Three-index conditions on a few orbitals: triplet KP, (6e, 8o)

The bond length is set to 3.06 Å. H is the Coulomb Hamiltonian of 6 electrons in the 8 natural orbitals of a ³A₂ CASSCF/def2-TZVP solution, with 14 inner orbitals (8 a₁, 3 b₁, 3 b₂) kept full. This finite model is defined by its integrals in double precision, and its lower bounds say nothing about the continuum.

Orbitals (C2v labels; outer means beyond the valence shells):
1 (a₁): P 3sσ
2 (a₁): P 3pσ
3 (b₁), 4 (b₂): P 3pπ
5 (a₁): partly outer σ
6 (a₁): outer P dσ
7 (b₁), 8 (b₂): outer P dπ

The determinant Φ with occupations |22110000⟩ and unpaired spins up lies at −939.8667 hartree. E is H's lowest triplet eigenvalue, in millihartree (mEh) from there, and −E will be called the correlation energy. On which orbitals must T1 and T2′ be imposed to mend the DQG lower bound?

Energy bounds are rounded outwards (lower ones down, upper ones up). The gaps and percentages that follow come from the printed numbers.

⟨H⟩ is linear in the one- and two-electron density matrices (the moments), so its minimum under conditions that every state obeys is a lower bound, here certified in interval arithmetic. The minimizing moments are called the optimum. With annihilators a, occupations n = a†a and their total N, ⟨B†B⟩ ≥ 0 for any linear combination B of monomials aa (D), a†a† (Q) or a†a (G). For aaa (T1) or a†aa (T2), the three-electron terms cancel in ⟨B†B + BB†⟩ ≥ 0. T2′ is ⟨B†B + CC†⟩ ≥ 0, where C is of type a†aa and B adds single annihilators to it. With S_z = S = 1, the sum rules are ⟨X(N↑ − 4)⟩ = ⟨X(N↓ − 2)⟩ = ⟨XS₊⟩ = 0 for X = 1 or a†a.

Full CI (384 ³A₂ functions) gives a state Ψ with the leading weights |22110000⟩ 0.946, |20112000⟩ 0.0090, |11210010⟩ 0.0059, |11120001⟩ 0.0059, |12110100⟩ 0.0042, |20110200⟩ 0.0029 and occupations 1.971, 1.938, 1.001, 1.001, 0.031, 0.021, 0.018, 0.018. Ψ proves E ≤ −55.9896 and is numerically exact, so a lower bound's gap to that is its own slack. DQG gives E ≥ −65.13 in 0.5 s, a gap of 9.1404 mEh, or 16% of the correlation energy.

Restricted to k orbitals, T1 and T2′ are matrices with one row for each operator, or C(2k,3) + 2k C(2k,2) + 2k rows. The DQG optimum, with (uncertified) occupations 1.961, 1.861, 1.033, 1.033, 0.042, 0.026, 0.022, 0.022, violates them by over 10⁻⁵ on 0 of the 28 pairs, 21 of the 56 triples and 64 of the 70 quadruples of orbitals. An eigenvalue is the least value of a condition's mean square over B with coefficients of norm 1. Each line below adds the conditions on one of the most violated sets to DQG, or on all sets of a size at once, as separate matrices.
orbitals | rows | lowest eigenvalue | E ≥ | DQG gap closed
{1,2,5} | 116 | −0.0045 | −64.99 | 1.5%
{1,5,6} | 116 | −0.0026 | −65.01 | 1.3%
{1,3,7} | 116 | −0.0019 | −65.13 | 0%
{1,2,5,6} | 288 | −0.0097 | −63.66 | 16%
{1,2,3,5} | 288 | −0.0051 | −64.95 | 2.0%
{1,2,4,5} | 288 | −0.0051 | −64.95 | 2.0%
{1,2,4,8} | 288 | −0.0051 | −64.89 | 2.6%
all pairs | 896 | – | −65.13 | 0%
all triples | 6496 | – | −64.84 | 3.2%

Now grow the best of those quadruples, 1 [P 3sσ], 2 [P 3pσ], 5 [partly outer σ] and 6 [outer P dσ], by adding each time the orbital that exposes the lowest eigenvalue. The DQG optimum violates T1 on the set. For B = a₆↑a₅↑a₁↑ (braces are anticommutators), {B†, B} = n₁↑n₅↑n₆↑ + (1−n₁↑)(1−n₅↑)(1−n₆↑) = 1 − n₁↑ − n₅↑ − n₆↑ + n₁↑n₅↑ + n₁↑n₆↑ + n₅↑n₆↑ has the mean 0.0030 in Ψ, but −0.0014 in that optimum.
The DQG optimum violates T2′ on the set. Take B₁ = a†₂↑a₆↓a₅↑, B₂ = a†₅↓a₂↓a₁↓ and B₃ = a†₂↑a₅↑a₁↓, with {B₁†, B₂} = 0.
rounded mean of | Ψ | DQG
{B₁†, B₁} = (1−n₂↑)n₅↑n₆↓ + n₂↑(1−n₅↑)(1−n₆↓) = n₂↑ − n₂↑n₅↑ − n₂↑n₆↓ + n₅↑n₆↓ | 0.9596 | 0.9579
{B₂†, B₂} = n₁↓n₂↓(1−n₅↓) + (1−n₁↓)(1−n₂↓)n₅↓ | 0.9536 | 0.8868
{B₃†, B₃} = n₁↓(1−n₂↑)n₅↑ + (1−n₁↓)n₂↑(1−n₅↑) | 0.0204 | 0.0112
{B₁†, B₃} = −[(1−n₂↑)n₅↑ − n₂↑(1−n₅↑)]a†₆↓a₁↓ = (n₂↑ − n₅↑)a†₆↓a₁↓ | −0.0321 | −0.0422
{B₂†, B₃} = [n₁↓ + (1−n₁↓)]a†₂↑a†₂↓a₅↓a₅↑ = a†₂↑a†₂↓a₅↓a₅↑ | −0.0931 | −0.0996
For B = B₁ + 2B₂ + 16B₃, the last column gives ⟨B†B + BB†⟩ = 0.9579 + 4×0.8868 + 256×0.0112 − 32×0.0422 − 64×0.0996 = −0.3525, against 3.0108 in Ψ. With 288 rows on {1,2,5,6} (0.6 s), E ≥ −63.66: 16% of the DQG gap is closed.

Adding orbital 3, 4, 7 or 8 would expose an eigenvalue of −0.0019, −0.0019, −0.0018 or −0.0018, so 4 [P 3pπ] is next. The previous optimum violates T1 on the enlarged set. Take B₁ = a₆↑a₅↑a₁↓, B₂ = a₆↑a₄↓a₄↑, B₃ = a₆↓a₅↑a₁↑ and B₄ = a₅↑a₄↓a₄↑, with {B₂†, B₃} = 0.
rounded mean of | Ψ | optimum
{B₁†, B₁} = n₁↓n₅↑n₆↑ + (1−n₁↓)(1−n₅↑)(1−n₆↑) = 1 − n₁↓ − n₅↑ − n₆↑ + n₁↓n₅↑ + n₁↓n₆↑ + n₅↑n₆↑ | 0.01455 | 0.01232
{B₂†, B₂} = n₄↑n₄↓n₆↑ + (1−n₄↑)(1−n₄↓)(1−n₆↑) | 0.00384 | 0.00344
{B₃†, B₃} = n₁↑n₅↑n₆↓ + (1−n₁↑)(1−n₅↑)(1−n₆↓) | 0.00471 | 0.00291
{B₄†, B₄} = n₄↑n₄↓n₅↑ + (1−n₄↑)(1−n₄↓)(1−n₅↑) | 0.00422 | 0.00184
{B₁†, B₂} = [n₆↑ + (1−n₆↑)]a†₁↓a†₅↑a₄↓a₄↑ = a†₁↓a†₅↑a₄↓a₄↑ | 0.00173 | 0.00189
{B₁†, B₃} = [n₅↑ + (1−n₅↑)]a†₁↓a†₆↑a₆↓a₁↑ = a†₁↓a†₆↑a₆↓a₁↑ | 0.00138 | 0.00211
{B₁†, B₄} = −[n₅↑ + (1−n₅↑)]a†₁↓a†₆↑a₄↓a₄↑ = −a†₁↓a†₆↑a₄↓a₄↑ | 0.00257 | 0.00344
{B₂†, B₄} = [n₄↑n₄↓ − (1−n₄↑)(1−n₄↓)]a†₆↑a₅↑ = −(1 − n₄↑ − n₄↓)a†₆↑a₅↑ | 0.00085 | −0.00118
{B₃†, B₄} = −[n₅↑ + (1−n₅↑)]a†₁↑a†₆↓a₄↓a₄↑ = −a†₁↑a†₆↓a₄↓a₄↑ | −0.00067 | −0.00037
For B = B₁ − B₂ − B₃ − 2B₄, the last column gives ⟨B†B + BB†⟩ = 0.01232 + 0.00344 + 0.00291 + 4×0.00184 − 2×0.00189 − 2×0.00211 − 4×0.00344 − 4×0.00118 − 4×0.00037 = −0.00193, against 0.02420 in Ψ. With 580 rows on {1,2,4,5,6} (0.9 s), E ≥ −63.51: 18% of the DQG gap is closed.

Adding orbital 3, 7 or 8 would expose an eigenvalue of −0.0046, −0.0026 or −0.0083, so 8 [outer P dπ] is next. The previous optimum violates T1 on the enlarged set. Take B₁ = a₈↑a₆↑a₄↓ and B₂ = a₈↑a₄↑a₁↓.
rounded mean of | Ψ | optimum
{B₁†, B₁} = n₄↓n₆↑n₈↑ + (1−n₄↓)(1−n₆↑)(1−n₈↑) = 1 − n₄↓ − n₆↑ − n₈↑ + n₄↓n₆↑ + n₄↓n₈↑ + n₆↑n₈↑ | 0.9730 | 0.9468
{B₂†, B₂} = n₁↓n₄↑n₈↑ + (1−n₁↓)(1−n₄↑)(1−n₈↑) | 0.0054 | −0.0001
{B₁†, B₂} = [n₈↑ + (1−n₈↑)]a†₄↓a†₆↑a₄↑a₁↓ = a†₄↓a†₆↑a₄↑a₁↓ | −0.0323 | −0.0363
The last column's −0.0001 for B₂ is already impossible, and the cross term makes it worse. For B = B₁ + 16B₂, ⟨B†B + BB†⟩ = 0.9468 − 256×0.0001 − 32×0.0363 = −0.2404, against 1.3218 in Ψ.
The previous optimum violates T2′ on the enlarged set. Take B₁ = a†₁↓a₄↑a₂↑ and B₂ = a†₄↓a₈↑a₄↑.
rounded mean of | Ψ | optimum
{B₁†, B₁} = (1−n₁↓)n₂↑n₄↑ + n₁↓(1−n₂↑)(1−n₄↑) = n₁↓ − n₁↓n₂↑ − n₁↓n₄↑ + n₂↑n₄↑ | 0.0104 | 0.0069
{B₂†, B₂} = n₄↑(1−n₄↓)n₈↑ + (1−n₄↑)n₄↓(1−n₈↑) | 0.0056 | 0.0009
{B₁†, B₂} = −[n₄↑ + (1−n₄↑)]a†₂↑a†₄↓a₈↑a₁↓ = −a†₂↑a†₄↓a₈↑a₁↓ | −0.0034 | −0.0044
In the last column the cross term's size exceeds the Cauchy–Schwarz limit √(0.0069×0.0009) = 0.0025. For B = B₁ + 2B₂, ⟨B†B + BB†⟩ = 0.0069 + 4×0.0009 − 4×0.0044 = −0.0071, against 0.0192 in Ψ. With 1,024 rows on {1,2,4,5,6,8} (1.9 s), E ≥ −61.73: 37% of the DQG gap is closed.

Adding orbital 3 or 7 would expose an eigenvalue of −0.0045 or −0.0044, so 3 [P 3pπ] is next. The previous optimum violates T1 on the enlarged set. Take B₁ = a₆↑a₅↑a₁↓, B₂ = a₅↑a₄↓a₄↑ and B₃ = a₅↑a₃↓a₃↑.
rounded mean of | Ψ | optimum
{B₁†, B₁} = n₁↓n₅↑n₆↑ + (1−n₁↓)(1−n₅↑)(1−n₆↑) = 1 − n₁↓ − n₅↑ − n₆↑ + n₁↓n₅↑ + n₁↓n₆↑ + n₅↑n₆↑ | 0.0146 | 0.0127
{B₂†, B₂} = n₄↑n₄↓n₅↑ + (1−n₄↑)(1−n₄↓)(1−n₅↑) | 0.0042 | 0.0049
{B₃†, B₃} = n₃↑n₃↓n₅↑ + (1−n₃↑)(1−n₃↓)(1−n₅↑) | 0.0042 | 0.0031
{B₁†, B₂} = −[n₅↑ + (1−n₅↑)]a†₁↓a†₆↑a₄↓a₄↑ = −a†₁↓a†₆↑a₄↓a₄↑ | 0.0026 | 0.0030
{B₁†, B₃} = −[n₅↑ + (1−n₅↑)]a†₁↓a†₆↑a₃↓a₃↑ = −a†₁↓a†₆↑a₃↓a₃↑ | 0.0026 | 0.0034
{B₂†, B₃} = [n₅↑ + (1−n₅↑)]a†₄↑a†₄↓a₃↓a₃↑ = a†₄↑a†₄↓a₃↓a₃↑ | 0.0000 | −0.0033
For B = B₁ − 2B₂ − 2B₃, the last column gives ⟨B†B + BB†⟩ = 0.0127 + 4×0.0049 + 4×0.0031 − 4×0.0030 − 4×0.0034 − 8×0.0033 = −0.0073, against 0.0274 in Ψ.
The previous optimum violates T2′ on the enlarged set. Take B₁ = a†₂↓a₆↑a₃↑, B₂ = a†₁↓a₆↑a₃↑ and B₃ = a†₁↓a₅↑a₃↑.
rounded mean of | Ψ | optimum
{B₁†, B₁} = (1−n₂↓)n₃↑n₆↑ + n₂↓(1−n₃↑)(1−n₆↑) = n₂↓ − n₂↓n₃↑ − n₂↓n₆↑ + n₃↑n₆↑ | 0.0068 | 0.0065
{B₂†, B₂} = (1−n₁↓)n₃↑n₆↑ + n₁↓(1−n₃↑)(1−n₆↑) | 0.0073 | 0.0047
{B₃†, B₃} = (1−n₁↓)n₃↑n₅↑ + n₁↓(1−n₃↑)(1−n₅↑) | 0.0052 | 0.0005
{B₁†, B₂} = −[n₃↑n₆↑ − (1−n₃↑)(1−n₆↑)]a†₁↓a₂↓ = (1 − n₃↑ − n₆↑)a†₁↓a₂↓ | 0.0012 | 0.0011
{B₁†, B₃} = −[n₃↑ + (1−n₃↑)]a†₁↓a†₆↑a₅↑a₂↓ = −a†₁↓a†₆↑a₅↑a₂↓ | 0.0016 | 0.0018
{B₂†, B₃} = [(1−n₁↓)n₃↑ − n₁↓(1−n₃↑)]a†₆↑a₅↑ = −(n₁↓ − n₃↑)a†₆↑a₅↑ | 0.0006 | −0.0014
For B = B₁ − B₂ − 3B₃, the last column gives ⟨B†B + BB†⟩ = 0.0065 + 0.0047 + 9×0.0005 − 2×0.0011 − 6×0.0018 − 6×0.0014 = −0.0057, against 0.0525 in Ψ. With 1,652 rows on {1,2,3,4,5,6,8} (2.8 s), E ≥ −60.71: 48% of the DQG gap is closed.

Orbital 7 [outer P dπ] comes last. With 2,496 rows on {1,2,3,4,5,6,7,8} (6.8 s), E ≥ −56.1761: 98% of the DQG gap is closed, and 0.1865 mEh (0.33% of the correlation energy) is left.